Proving Temple's hypothesis for ¹A₁, ³B₂ and ¹B₂ in two electrons on charges 3/2, 3/2, 3/2 and 1 (centred triangle, R = 1.5 bohr)

Two electrons move in the continuum around fixed point charges: X(2), X(3) and X(4) form an equilateral triangle, at a distance R from X(1) at its centre, where R = 1.5. In atomic units Ĥ = h₁ + h₂ + 1/r₁₂, with h = −∇²/2 − (3/2)/r_X(1) − (3/2)/r_X(2) − (3/2)/r_X(3) − 1/r_X(4). Energies omit the Coulomb energy among the centres, (3/2)/1.5 + 2·(9/4)/1.5 + 2·(3/2)/2.598 + (9/4)/2.598 ≈ 6.021. The point group is C2v, with X(1) at (0, 0, 0.14), X(2) at (0, 1.30, −0.61), X(3) at (0, −1.30, −0.61) and X(4) at (0, 0, 1.64). In each of the sectors ¹A₁ (totally symmetric), ³B₂ (transforming like y) and ¹B₂, the levels are E₀ ≤ E₁ ≤ …, with each multiplet counted once. How much repulsion must a bound on E₁ keep for Temple's inequality to bound E₀?

Bounds are rounded outwards (lower ones and ρ down, upper ones up). Gaps and widths come from the printed numbers, and the gaps are rounded up.

For a normalized ψ of K symmetrized correlated Gaussians, λ = ⟨Ĥ⟩ is an upper bound and r = (Ĥ − λ)ψ is the residual. If λ < ρ ≤ E₁, then (Ĥ − E₀)(Ĥ − ρ) ≥ 0, which gives Temple's E₀ ≥ λ − ‖r‖²/(ρ − λ). Even with half its kinetic energy, h is certified to stay above −5.2. So with T the electrons' kinetic energy and any s > 0, Ĥ + c ≥ (T + s)/2 for c = 10.4 + s/2. Dividing the product by Ĥ + c discounts the residual's short wavelengths, and gives the weighted bound E₀ ≥ λ − μ(ρ + c)/(ρ − λ) for a certified μ ≥ 2⟨r|(T + s)⁻¹|r⟩. Both norms are rounded up far enough to cover the rounding of λ.

The states of h below −0.68 are counted by the eigenvalues above 1 of its Birman–Schwinger kernel. Expanding that in 1540 Sturmians, with a bound on the rest, shows that eigenvalue number 31 is at most 0.977, so there are only 30: 13×a₁ + 7×b₂ + 7×b₁ + 3×a₂. Gaussian orbitals |i⟩ approximate those, and 3×a₁ + 2×b₂ + a₂ + b₁ more, marked °, allow for correlation. Bounds on their residuals prove h ≥ Σ eᵢ|i⟩⟨i| − 0.68(1 − P), where P projects on all 37. These are the main ones used below, with their radius about the centre of charge, their mean inverse distance from each kind of centre (which shows where they sit) and their e:

orbital | √⟨r²⟩ | ⟨1/r_X(1)⟩ | ⟨1/r_X(2)⟩ | ⟨1/r_X(4)⟩ | e
1a₁ | 1.07 | 1.51 | 0.76 | 0.61 | −3.831
1b₂ | 1.61 | 0.71 | 1.05 | 0.42 | −2.953
2a₁ | 1.65 | 0.83 | 0.77 | 0.78 | −2.663
3a₁ | 1.96 | 0.91 | 0.58 | 0.82 | −2.128
2b₂ | 2.2 | 0.56 | 0.52 | 0.55 | −1.652
3b₂ | 3.2 | 0.42 | 0.44 | 0.30 | −1.330
6a₁ | 3.3 | 0.44 | 0.38 | 0.38 | −1.271
16a₁° | 3.0 | 0.88 | 0.57 | 0.68 | −0.324

Without repulsion a configuration has its bare energy, the sum of its e. A state with an electron outside P is only known to lie above −3.831 − 0.68 = −4.511, a ceiling on every bound from these orbitals. Bazley's projection restores part of the repulsion: by Cauchy–Schwarz, 1/r₁₂ is at least the operator that is (Q r₁₂ Q)⁻¹ on a set Q of configurations and 0 elsewhere, so that replacement lowers every level. A bound is set either by an eigenvalue of the matrix inside Q or by something left outside. Q starts from the lowest two configurations. Each later step adds the lowest one outside if that holds the bound down, and otherwise the one that gains most at that step. The first few give a certificate: with their bare energies D on a diagonal and a rounded matrix M ≥ Q r₁₂ Q, completing squares in D + M⁻¹ − x leaves as many negative ones as there are eigenvalues below x. That is done with the exact M⁻¹ and shown rounded, without terms under 0.0005, and rounding M and x can leave it a little below the table's row for the same configurations. The conclusions use each table's last row, and not these short certificates. Each table also shows how far below λ the two bounds on E₀ fall with that ρ, rounded up.

¹A₁ has 16·17/2 (a₁⊗a₁) + 9·10/2 (b₂⊗b₂) + 8·9/2 (b₁⊗b₁) + 4·5/2 (a₂⊗a₂) = 227 configurations. With K = 256 (90 s), λ = −6.7906222, ‖r‖² = 0.0476, s = 2, c = 11.4 and μ = 6.97×10⁻⁶.

added to Q | its bare energy | ρ set by | ρ | ρ − λ | Temple gap | weighted gap
nothing |  | 1a₁ 2a₁ | −6.494 | 0.2966222 | 0.161 | 0.0001153
(1a₁)² | −3.831 − 3.831 = −7.662 | 1a₁ 2a₁ | −6.494 | 0.2966222 | 0.161 | 0.0001153
1a₁ 2a₁ | −3.831 − 2.663 = −6.494 | 1a₁ 3a₁ | −5.959 | 0.8316222 | 0.0573 | 0.0000457
1a₁ 3a₁ | −3.831 − 2.128 = −5.959 | (1b₂)² | −5.906 | 0.8846222 | 0.0539 | 0.0000433
(1b₂)² | −2.953 − 2.953 = −5.906 | Q's matrix | −5.873 | 0.9176222 | 0.0519 | 0.0000420
1a₁ 6a₁ | −3.831 − 1.271 = −5.102 | Q's matrix | −5.859 | 0.9316222 | 0.0511 | 0.0000415
1a₁ 16a₁° | −3.831 − 0.324 = −4.155 | Q's matrix | −5.853 | 0.9376222 | 0.0508 | 0.0000413
all 227 |  | Q's matrix | −5.813 | 0.9776222 | 0.0487 | 0.0000399

Dropping the repulsion already gives ρ > λ. For the first three, with x = −5.872:

rows of M | rows of M⁻¹, to four decimals | diagonal of D + M⁻¹ − x
1.368  −0.162  −0.406 | 0.7889  0.0816  0.1626 | −1.0011
−0.162  1.636  −0.035 | 0.0816  0.6199  0.0276 | −0.0021
−0.406  −0.035  1.987 | 0.1626  0.0276  0.5370 | 0.4500

The quadratic form is about −1.001(v₁ − 0.082v₂ − 0.162v₃)² + 0.476(v₃ + 0.086v₂)² + 0.0011v₂². Outside Q nothing is below (1b₂)² at −5.906, so E₁ ≥ −5.906.

³B₂ has 16·9 (a₁⊗b₂) + 8·4 (b₁⊗a₂) = 176 configurations. With K = 256 (95 s), λ = −6.2396598, ‖r‖² = 0.0356, s = 2, c = 11.4 and μ = 4.15×10⁻⁶.

added to Q | its bare energy | ρ set by | ρ | ρ − λ | Temple gap | weighted gap
nothing |  | 1b₂ 2a₁ | −5.616 | 0.6236598 | 0.0571 | 0.0000385
1a₁ 1b₂ | −3.831 − 2.953 = −6.784 | 1b₂ 2a₁ | −5.616 | 0.6236598 | 0.0571 | 0.0000385
1b₂ 2a₁ | −2.953 − 2.663 = −5.616 | 1a₁ 2b₂ | −5.483 | 0.7566598 | 0.0471 | 0.0000325
1a₁ 2b₂ | −3.831 − 1.652 = −5.483 | Q's matrix | −5.199 | 1.0406598 | 0.0343 | 0.0000248
2a₁ 3b₂ | −2.663 − 1.330 = −3.993 | Q's matrix | −5.193 | 1.0466598 | 0.0341 | 0.0000247
1b₂ 6a₁ | −2.953 − 1.271 = −4.224 | Q's matrix | −5.190 | 1.0496598 | 0.0340 | 0.0000246
2a₁ 2b₂ | −2.663 − 1.652 = −4.315 | Q's matrix | −5.187 | 1.0526598 | 0.0339 | 0.0000245
all 176 |  | Q's matrix | −5.167 | 1.0726598 | 0.0332 | 0.0000242

Dropping the repulsion already gives ρ > λ. For the first three, with x = −5.201:

rows of M | rows of M⁻¹, to four decimals | diagonal of D + M⁻¹ − x
2.07  −0.20  0.00 | 0.4870  0.0401  0.0009 | −1.0960
−0.20  2.43  −0.05 | 0.0401  0.4150  0.0089 | 0.0000
0.00  −0.05  2.33 | 0.0009  0.0089  0.4294 | 0.1474

The quadratic form is about −1.096(v₁ − 0.037v₂ − 0.001v₃)² + 0.147(v₃ + 0.061v₂)² + 0.0009v₂². Outside Q nothing is below 1a₁ 3b₂ at −5.161, so E₁ ≥ −5.201, against the table's −5.199.

¹B₂ has 16·9 (a₁⊗b₂) + 8·4 (b₁⊗a₂) = 176 configurations. With K = 256 (100 s), λ = −6.0118509, ‖r‖² = 0.0553, s = 2, c = 11.4 and μ = 7.41×10⁻⁶.

added to Q | its bare energy | ρ set by | ρ | ρ − λ | Temple gap | weighted gap
nothing |  | 1b₂ 2a₁ | −5.616 | 0.3958509 | 0.140 | 0.0001083
1a₁ 1b₂ | −3.831 − 2.953 = −6.784 | 1b₂ 2a₁ | −5.616 | 0.3958509 | 0.140 | 0.0001083
1b₂ 2a₁ | −2.953 − 2.663 = −5.616 | 1a₁ 2b₂ | −5.483 | 0.5288509 | 0.105 | 0.0000830
1a₁ 2b₂ | −3.831 − 1.652 = −5.483 | 1a₁ 3b₂ | −5.161 | 0.8508509 | 0.0650 | 0.0000544
1a₁ 3b₂ | −3.831 − 1.330 = −5.161 | Q's matrix | −5.108 | 0.9038509 | 0.0612 | 0.0000516
3a₁ 2b₂ | −2.128 − 1.652 = −3.780 | Q's matrix | −5.103 | 0.9088509 | 0.0609 | 0.0000514
2a₁ 2b₂ | −2.663 − 1.652 = −4.315 | Q's matrix | −5.099 | 0.9128509 | 0.0606 | 0.0000512
all 176 |  | Q's matrix | −5.076 | 0.9358509 | 0.0591 | 0.0000501

Dropping the repulsion already gives ρ > λ. For the first three, with x = −5.109:

rows of M | rows of M⁻¹, to four decimals | diagonal of D + M⁻¹ − x
1.519  −0.321  0.076 | 0.6833  0.1168  −0.0064 | −0.9917
−0.321  1.861  −0.321 | 0.1168  0.5707  0.0767 | 0.0637
0.076  −0.321  2.272 | −0.0064  0.0767  0.4512 | 0.0772

The quadratic form is about −0.992(v₁ − 0.118v₂ + 0.006v₃)² + 0.0775(v₂ + 0.981v₃)² + 0.0027v₃². Outside Q nothing is below 1a₁ 3b₂ at −5.161, so E₁ ≥ −5.161.

Below, E₀ is enclosed by λ and the smallest gap. Separate Ritz calculations bound E₁ from above. The width of E₀'s enclosure is given relative to the ionization energy (the ion's ground energy, from a separate trial function, less this level's upper bound: −3.826 + 6.790 = 2.964 for ¹A₁, −3.826 + 6.239 = 2.413 for ³B₂, −3.826 + 6.011 = 2.185 for ¹B₂).

sector | leading configurations of E₀ → E₁ (uncertified) | E₀ | width | E₁ | E₁ − E₀
¹A₁ | (1a₁)² (94%) → 1a₁ 2a₁ (87%) | [−6.7906621, −6.7906222] | 0.0013% | [−5.813, −5.770] | [0.977, 1.021]
³B₂ | 1a₁ 1b₂ (98%) → 1b₂ 2a₁ (98%) | [−6.2396840, −6.2396598] | 0.0010% | [−5.167, −5.150] | [1.072, 1.090]
¹B₂ | 1a₁ 1b₂ (95%) → 1a₁ 2b₂ (55%) | [−6.0119010, −6.0118509] | 0.0023% | [−5.076, −5.055] | [0.935, 0.957]

The second Ritz value of ψ's Gaussians, −5.148 in ³B₂ and −5.010 in ¹B₂, is above E₁ and would be a false ρ. The lowest triplet is ³B₂, as the same methods give ³A₁ ≥ −5.955, ³B₁ ≥ −5.389 and ³A₂ ≥ −4.865.